Handy–Bessis bounds for the potential −15x³ − 20x on 0 < x < 1

A particle is held in 0 < x < 1 by hard walls, where ψ = 0. It has H = ½p² + V, with V = −15x³ − 20x and ħ = m = 1. Bound the lowest level, E₀.

Bounds, including derived ones, are rounded outwards (lower ones down, upper ones up). Widths and widening factors come from the printed numbers.

The lowest state has no node, so μₜ = ∫xᵗψ dx are the moments of a positive measure. For a test function h, (H − E)h = R with
  R = −0.5h″ + (−15x³ − 20x − E)h.
At E = E₀, ∫Rψ dx = −σ₋h(0) − σ₊h(1), where σ₋ = 0.5|ψ′| at x = 0 and σ₊ = 0.5|ψ′| at x = 1. Taking h = xᵗ gives
  −15μₜ₊₃ − 20μₜ₊₁ − Eμₜ − 0.5t(t − 1)μₜ₋₂ + σ₋δₜ₀ + σ₊ = 0
With μ₀ = 1, in terms of E, μ₁, μ₂, μ₃ and μ₄,
  σ₊ = Eμ₁ + 20μ₂ + 15μ₄
  σ₋ = E + 20μ₁ − Eμ₁ − 20μ₂ + 15μ₃ − 15μ₄
  μ₅ = (−1 + Eμ₁ + 20μ₂ − Eμ₂ − 20μ₃ + 15μ₄)/15
  μ₆ = (−3μ₁ + Eμ₁ + 20μ₂ − Eμ₃ − 5μ₄)/15

Their Hankel matrix must be positive, also when weighted by x − x². For instance,
  μ₃μ₅ − μ₄² = (−μ₃ + Eμ₁μ₃ + 20μ₂μ₃ − Eμ₂μ₃ − 20μ₃² + 15μ₃μ₄ − 15μ₄²)/15 ≥ 0
Where that fails, some h has R > 0 and is not negative at a wall, which the integral above forbids at E₀. At E = −14,
  h = −x³ + 1.3x² − 0.43x + 0.134
  h″ = −6x + 2.6
  R = 15x⁶ − 19.5x⁵ + 26.45x⁴ − 42.01x³ + 26.8x² − 5.7x + 0.576
R is positive for 0 < x < 1, with minimum 0.034 at x ≈ 0.794. As h > 0 too, the local energy E + R/h exceeds E, and E₀ > −14 (Barta).
At E = −10.26,
  h = x⁷ − 2x⁶ + x⁵ − 0.26x⁴ + 0.18x³ − 0.002x² + 0.082x + 0.0001
  h″ = 42x⁵ − 60x⁴ + 20x³ − 3.12x² + 1.08x − 0.004
  R = −15x¹⁰ + 30x⁹ − 35x⁸ + 54.16x⁷ − 43.22x⁶ − 5.51x⁵ + 22.5024x⁴ − 8.1147x³ − 0.10052x² + 0.29932x + 0.003026
R is positive for 0 < x < 1, with minimum 7.3×10⁻⁴ at x ≈ 0.732. Also h > 0, so E₀ > −10.26.
At E = −6,
  h = −x⁵ + 2x⁴ − 0.5x³ − 0.55x² + 0.05x + 0.001
  h″ = −20x³ + 24x² − 3x − 1.1
  R = 15x⁸ − 30x⁷ + 27.5x⁶ − 37.75x⁵ + 21.25x⁴ + 17.985x³ − 16.3x² + 1.78x + 0.556
R is positive for 0 < x < 1, with minimum 0.010 at x ≈ 0.463. Here h(0) = 0.001 and h(1) = 0.001, and h changes sign at x ≈ 0.103 and just inside the wall. Kept only where h < 0, so that hR < 0, the test function is a trial state of energy below E, so E₀ < −6.
At E = −9.95,
  h = −x⁷ + 2x⁶ − x⁵ + 0.18x⁴ − 0.06x³ − 0.058x² − 0.062x + 0.00002
  h″ = −42x⁵ + 60x⁴ − 20x³ + 2.16x² − 0.36x − 0.116
  R = 15x¹⁰ − 30x⁹ + 35x⁸ − 52.65x⁷ + 40.8x⁶ + 8.32x⁵ − 26.079x⁴ + 10.5627x³ − 0.4171x² − 0.4373x + 0.058199
R is positive for 0 < x < 1, with minimum 1.2×10⁻⁴ at x ≈ 0.619. Here h(0) = 0.00002 and h(1) = 0.00002, and h changes sign at x ≈ 3.22×10⁻⁴ and just inside the wall, so E₀ < −9.95.
The table has the best bounds found as more moments are used, each with an exactly checked h. Diagonalization guides the search for E. The interval's width is relative to the first excitation energy, E₁ − E₀ ≈ 17.0.

moments up to | matrix size | E₀ | width | seconds
x⁴ | 3 | ≥ −35.2 | — | 0.06
x⁶ | 4 | ≥ −13.2 | — | 0.06
x⁸ | 5 | [−11.4, −7.0] | 0.26 | 0.06
x¹⁰ | 6 | [−10.20, −9.97] | 0.014 | 0.09
x¹² | 7 | [−10.080, −10.036] | 0.0026 | 0.09
x¹⁴ | 8 | [−10.0535, −10.0513] | 1.3×10⁻⁴ | 0.1
x¹⁶ | 9 | [−10.05278, −10.05262] | 9.4×10⁻⁶ | 0.1
x²⁰ | 11 | [−10.0527149, −10.0527146] | 1.8×10⁻⁸ | 0.2

With moments up to x¹⁰: leaving out the matrix weighted by x − x² widens the interval to [−11.8, −9.76], by a factor of 8.9.

Let E* be the lowest level for V = −15x³ − 10x. With test functions h,
  R = −0.5h″ + (−15x³ − 10x − E)h
  −15μₜ₊₃ − 10μₜ₊₁ − Eμₜ − 0.5t(t − 1)μₜ₋₂ + σ₋δₜ₀ + σ₊ = 0
  σ₊ = Eμ₁ + 10μ₂ + 15μ₄
  σ₋ = E + 10μ₁ − Eμ₁ − 10μ₂ + 15μ₃ − 15μ₄
  μ₅ = (−1 + Eμ₁ + 10μ₂ − Eμ₂ − 10μ₃ + 15μ₄)/15
At E = −5,
  h = x⁵ − 5x⁴ + 4x³ − 0.85x² + 0.85x + 0.001
  h″ = 20x³ − 60x² + 24x − 1.7
  R = −15x⁸ + 75x⁷ − 70x⁶ + 67.75x⁵ − 77.75x⁴ + 18.485x³ + 17.25x² − 7.76x + 0.855
R is positive for 0 < x < 1, with minimum 0.0089 at x ≈ 0.710. Also h > 0, so E* > −5.
At E = −3.81,
  h = −x⁷ + 2x⁶ − 1.2x⁵ + 0.58x⁴ − 0.2x³ − 0.024x² − 0.1562x + 0.00021
  h″ = −42x⁵ + 60x⁴ − 24x³ + 6.96x² − 1.2x − 0.048
  R = 15x¹⁰ − 30x⁹ + 28x⁸ − 32.51x⁷ + 22.62x⁶ + 10.988x⁵ − 23.4472x⁴ + 11.47485x³ − 2.00944x² + 0.002778x + 0.0248001
R is positive for 0 < x < 1, with minimum 1.6×10⁻⁴ at x ≈ 0.878. Here h(0) = 0.00021 and h(1) = 0.00001, and h changes sign at x ≈ 0.00134 and just inside the wall, so E* < −3.81.
Moments up to x²⁰ put E* in [−3.8715562, −3.8715559], and E* − E₀ in [6.1811584, 6.1811590].